The first gap of a non-separable three-dimensional optical lattice, without searching the zone

An atom in the infinite continuum has H = −(∂x² + ∂y² + ∂z²) + V, of period 2π in each coordinate, with

V = −0.5 C₁ − 0.4 C₂ − 0.5 C₃ + 0.3 C₄
C₁ = cos x
C₂ = cos y
C₃ = cos z
C₄ = cos x cos y cos z

All quantities are dimensionless, and Eₙ(k) is the nth Bloch level. Bound Δ = min E₂(k) − max E₁(k).

Bounds are rounded outwards (lower ones down, upper ones up). Percentages and bounds on Δ come from the printed numbers.

First compare with separable potentials. For factors in [−1, 1], a product falls short of 1 by at most the sum of their shortfalls, and is at most the mean of their squares. Both bounds are exact at the origin:

−2 + cos x + cos y + cos z ≤ C₄ ≤ 1/2 + (1/6) cos 2x + (1/6) cos 2y + (1/6) cos 2z
V ≥ V₋ = −0.6 − 0.2 cos x − 0.1 cos y − 0.2 cos z
V ≤ V₊ = 0.15 − 0.5 cos x + 0.05 cos 2x − 0.4 cos y + 0.05 cos 2y − 0.5 cos z + 0.05 cos 2z

Their bands are sums of one-dimensional bands, whose edges are periodic or antiperiodic levels. Leaving out the constants:

axis | V₋: band 1 starts above | V₋: band 2 starts above | V₊: band 1 ends below
x | −0.020 | 0.344 | −0.022
y | −0.005 | 0.298 | 0.037
z | −0.020 | 0.344 | −0.022

So E₁ ≤ 0.15 − 0.022 + 0.037 − 0.022 = 0.143 and, exciting along y, E₂ ≥ −0.6 − 0.02 + 0.298 − 0.02 = −0.342. These bounds overlap, so they don't decide whether there is a gap.

Next put walls at x, y, z = ±π. Every Bloch state is allowed by free (Neumann) walls, and every state within hard (Dirichlet) walls obeys any Bloch condition. So at all k, E₂ is at least the second free level N₂, and E₁ at most the first hard level D₁. The box's states separate by parity. Term by term V ≥ −(0.5×1 + 0.4×1 + 0.5×1 + 0.3×1) = −1.7, and subdividing the cell proves V ≥ v = −1.11.

The factor cosⁿ(x/2) vanishes on the walls, and has ⟨−∂x²⟩ = n²/(8n − 4) and ⟨cos hx⟩ = n!²/[(n − h)!(n + h)!]. The product with n = 1, 1 and 1 has kinetic energy 1/4 + 1/4 + 1/4, and ⟨C₁⟩ = 1/2, ⟨C₂⟩ = 1/2, ⟨C₃⟩ = 1/2 and ⟨C₄⟩ = 1/8. So D₁ ≤ 0.088.

N₂ is the least of the second all-even free level and the other parities' lowest ones.

In large bases of sines and cosines, Ritz's method and a Schur complement, with V ≥ −1.11 on the omitted functions, give:

walls | first function | its energy | lowest level | second level
free | 1 | 0 | [−0.290, −0.289] | [0.781, 0.782]
free | sin(z/2) | 0.5 | [0.256, 0.257] | –
free | sin(y/2) | 0.45 | [0.17574, 0.17575] | –
free | sin(x/2) | 0.5 | [0.256, 0.257] | –
free | sin(y/2) sin(z/2) | 0.95 | [0.792, 0.793] | –
free | sin(x/2) sin(z/2) | 1 | [0.864, 0.865] | –
free | sin(x/2) sin(y/2) | 0.95 | [0.792, 0.793] | –
free | sin(x/2) sin(y/2) sin(z/2) | 1.4125 | [1.341, 1.342] | –
hard | cos(x/2) cos(y/2) cos(z/2) | 0.0875 | [0.03691, 0.03692] | –

So N₂ ≥ 0.17574, from the sin(y/2) level, D₁ ≤ 0.03692, and Δ ≥ 0.13882. Conversely, E₂ ≤ 0.17575 at k = (0, 1/2, 0) and E₁ ≥ 0.03691 at (1/2, 1/2, 1/2), so Δ ≤ 0.13884. Reflected in the walls, a box's states are Bloch states, and here the walls lose nothing within the precision. Smaller bases, with at least one function for each level, fall short of that upper bound on Δ as follows.

kinetic energy up to | free functions | N₂ ≥ | D₁ ≤ | Δ ≥ | relative shortfall | time
1 | 11 | −0.25 | 0.09 | −0.34 | 345% | 52 ms
2.5 | 35 | 0.172 | 0.088 | 0.084 | 39% | 0.1 s
5 | 78 | 0.17535 | 0.03728 | 0.13807 | 0.55% | 41 ms
10 | 184 | 0.17574 | 0.03692 | 0.13882 | 0.014% | 57 ms

Moving one pair of walls to 0 and 2π gives N₂ ≥ −0.197 and D₁ ≤ 0.428 for x; N₂ ≥ −0.172 and D₁ ≤ 0.327 for y; N₂ ≥ −0.197 and D₁ ≤ 0.428 for z. Each of these fails to separate the bands.